The ground-state spin of Cr₁₅ as a triangulated polyhedron with 15 vertices

All 15 sites are Cr³⁺ (s = 3/2). H = Σ J Sᵢ·Sⱼ over 39 bonds (model values, cm⁻¹):
J = 20 on 1–2, 1–3, 1–5, 1–6, 2–3, 2–4, 2–5, 3–4, 3–6, 10–11, 10–12, 11–12, 11–14, 11–15, 12–13, 12–15, 13–15, 14–15
J = 12 on the path 4–5–…–10, 4–6, 4–7, 4–8, 5–8, 5–9, 6–9, 7–9, 7–13, 7–14, 8–10, 8–14, 9–13, 10–13, 10–14, 13–14
Without diagonalizing, which total spin from 1/2 to 45/2 has the least energy E(S)? M is the total Sᶻ.

Bounds are rounded outwards (lower ones down, upper ones up). Differences and the percentage come from the printed bounds.

Lieb–Mattis fails on the loop 1–2–3–1, with its 3 antiferromagnetic bonds. A best collinear state turns 2, 6, 8, 11, 13 down and frustrates 13 bonds, for an energy −1377 + 2×459 = −459 and |M| = 15/2. Others tie with it at |M| = 3/2 and 9/2.

S(A) sums the spins on the sites A, and a ⊗ b → c gives the sizes of two spins and of their sum. In a coupled state Sᵢ acts as gᵢS(A) (projection theorem), with g = 1 at first. Joining A to B adds the energy K times the product S(A)·S(B), where K = Σ J gᵢgⱼ over the bonds between them:
  Align S(1,4) to 3: g = 1/2.
  Align S(3,5) to 3: g = 1/2.
  Align S(6,8) to 3: g = 1/2.
  Align S(7,10,15) to 9/2: g = 1/3.
  Align S(9,12,14) to 9/2: g = 1/3.
  Align S(11,13) to 3: g = 1/2.
  S(1,4) with S(3,5), 3 ⊗ 3 → 3: product (12 − 12 − 12)/2 = −6, K = 3×20×(1/2)×(1/2) + 12×(1/2)×(1/2) = 18, energy −108; g scales by 1/2 and 1/2.
  S(1,3,4,5) with S₂, 3 ⊗ 3/2 → 3/2: product (3.75 − 12 − 3.75)/2 = −6, K = 4×20×(1/4) = 20, energy −120; g scales by (12 − 6)/3.75 = 8/5 and −3/5.
  S(1…5) with S(6,8), 3/2 ⊗ 3 → 3/2: product (3.75 − 3.75 − 12)/2 = −6, K = 2×20×(2/5)×(1/2) + 4×12×(2/5)×(1/2) = 17.6, energy −105.6; g scales by (3.75 − 6)/3.75 = −3/5 and 8/5.
  S(1…6,8) with S(11,13), 3/2 ⊗ 3 → 9/2: product (24.75 − 3.75 − 12)/2 = 4.5, K = 0, energy 0; g scales by (3.75 + 4.5)/24.75 = 1/3 and 2/3.
  S(7,10,15) with S(9,12,14), 9/2 ⊗ 9/2 → 5: product (30 − 24.75 − 24.75)/2 = −9.75, K = 4×12×(1/3)×(1/3) + 3×20×(1/3)×(1/3) = 12, energy −117; g scales by 1/2 and 1/2.
  S(1…6,8,11,13) with S(7,9,10,12,14,15), 9/2 ⊗ 5 → 1/2: product (0.75 − 24.75 − 30)/2 = −27, K = 2×12×(−2/25)×(1/6) + 6×12×(1/6)×(4/15) + 6×20×(1/6)×(1/3) + 4×12×(1/6)×(1/3) = 916/75, energy −329.76.
So min E ≤ −108 − 120 − 105.6 − 117 − 329.76 = −780.36, with S = 1/2. A matrix-product state certifies E(1/2) ≤ −842.35. Any sector with a lower bound above that is out.

Split H − 60M into solvable pieces, whose minima add up to a lower bound. M′ is a piece's own M:
  10 S(1,2,5)² − 30M′ is least at spin 1/2: 10×0.75 − 30×(1/2) = −7.5; likewise S(1,3,6)², S(2,3,4)², S(10,11,12)², S(11,14,15)² and S(12,13,15)²
  2 S(4,5,6)² is least at spin 1/2: 2×0.75 = 1.5; likewise S(10,13,14)²
  4 S(4,5,8)² − 12M′ is least at spin 1/2: 4×0.75 − 12×(1/2) = −3; likewise S(4,6,7)², S(5,6,9)², S(7,13,14)², S(8,10,14)² and S(9,10,13)²
  2 S(4,7,8)² − 6M′ is least at spin 1/2: 2×0.75 − 6×(1/2) = −1.5; likewise S(5,8,9)², S(6,7,9)², S(7,8,14)², S(7,9,13)² and S(8,9,10)²
  2 S(7,8,9)² − 12M′ is least at spin 5/2: 2×8.75 − 12×(5/2) = −12.5
Bonds in several pieces get their full J: 8 + 4 = 12 on 4–5, 4–7; 3×4 = 12 on 7–8 (and bonds equivalent by symmetry). The pieces' fields total 2×30 = 60 on 1, 2, 3, 11, 12, 15; 30 + 2×12 + 6 = 60 on 4, 5, 6, 10, 13, 14; 3×12 + 4×6 = 60 on 7, 8, 9. Subtract the squares' s(s+1) terms, 1147.5. The sum is −6×7.5 + 2×1.5 − 6×3 − 6×1.5 − 12.5 − 1147.5 = −1229, so at M = S, E(S) ≥ −1229 + 60S. That reaches −842.35 at S ≈ 6.44, and excludes S ≥ 13/2.

A moment bound minimizes ⟨H⟩ requiring only ⟨O†O⟩ ≥ 0 for spin polynomials O of a given degree, and that S² acts as S(S+1) in the moments used. Optimality adds two facts about a sector's lowest state: ⟨[H, Sᵢ·Sⱼ×Sₖ]⟩ = 0, and ⟨[O, [H, O]]⟩ ≥ 0 for O = Σ c Sᵢ·Sⱼ. Certified bounds on E(S) (costs are for S = 1/2), with a dash where one wasn't run:
S | multiplets | degree 1 (15 moments, <0.1 s) ≥ | degree 2 (547, 0.7 s) ≥ | + optimality (547, 1 s) ≥ | trial ≤
1/2 | 4,833,010 | −1144.55 | −857.53 | −855.88 | −842.35
3/2 | 8,976,188 | −1132.74 | −845.55 | −843.83 | −829.63
5/2 | 1.2×10⁷ | −1113.04 | −825.34 | – | –
7/2 | 1.3×10⁷ | −1085.42 | −796.80 | – | –
9/2 | 1.3×10⁷ | −1049.85 | −759.79 | – | –
11/2 | 1.2×10⁷ | −1006.28 | −714.15 | – | –
The spins not listed are already excluded.

Degree 1 removes none; degree 2 removes S = 5/2 to 11/2; optimality removes none. E(1/2) is enclosed to 13.53 cm⁻¹ (1.6% of 842.35). The bounds don't decide between S = 1/2 and 3/2. The trial energy for S = 3/2 is 12.72 cm⁻¹ above that for 1/2, and E(3/2) is enclosed to 14.2.

Uncertified, symmetrized ⟨Sᵢ·Sⱼ⟩ at S = 1/2 in the last relaxation (trial state in brackets), for one bond of each symmetry class: −1.44 (−1.45) on 1–2, −1.51 (−1.45) on 1–5, −1.17 (−1.25) on 4–5, −1.31 (−1.26) on 4–7, −1.33 (−1.35) on 7–8.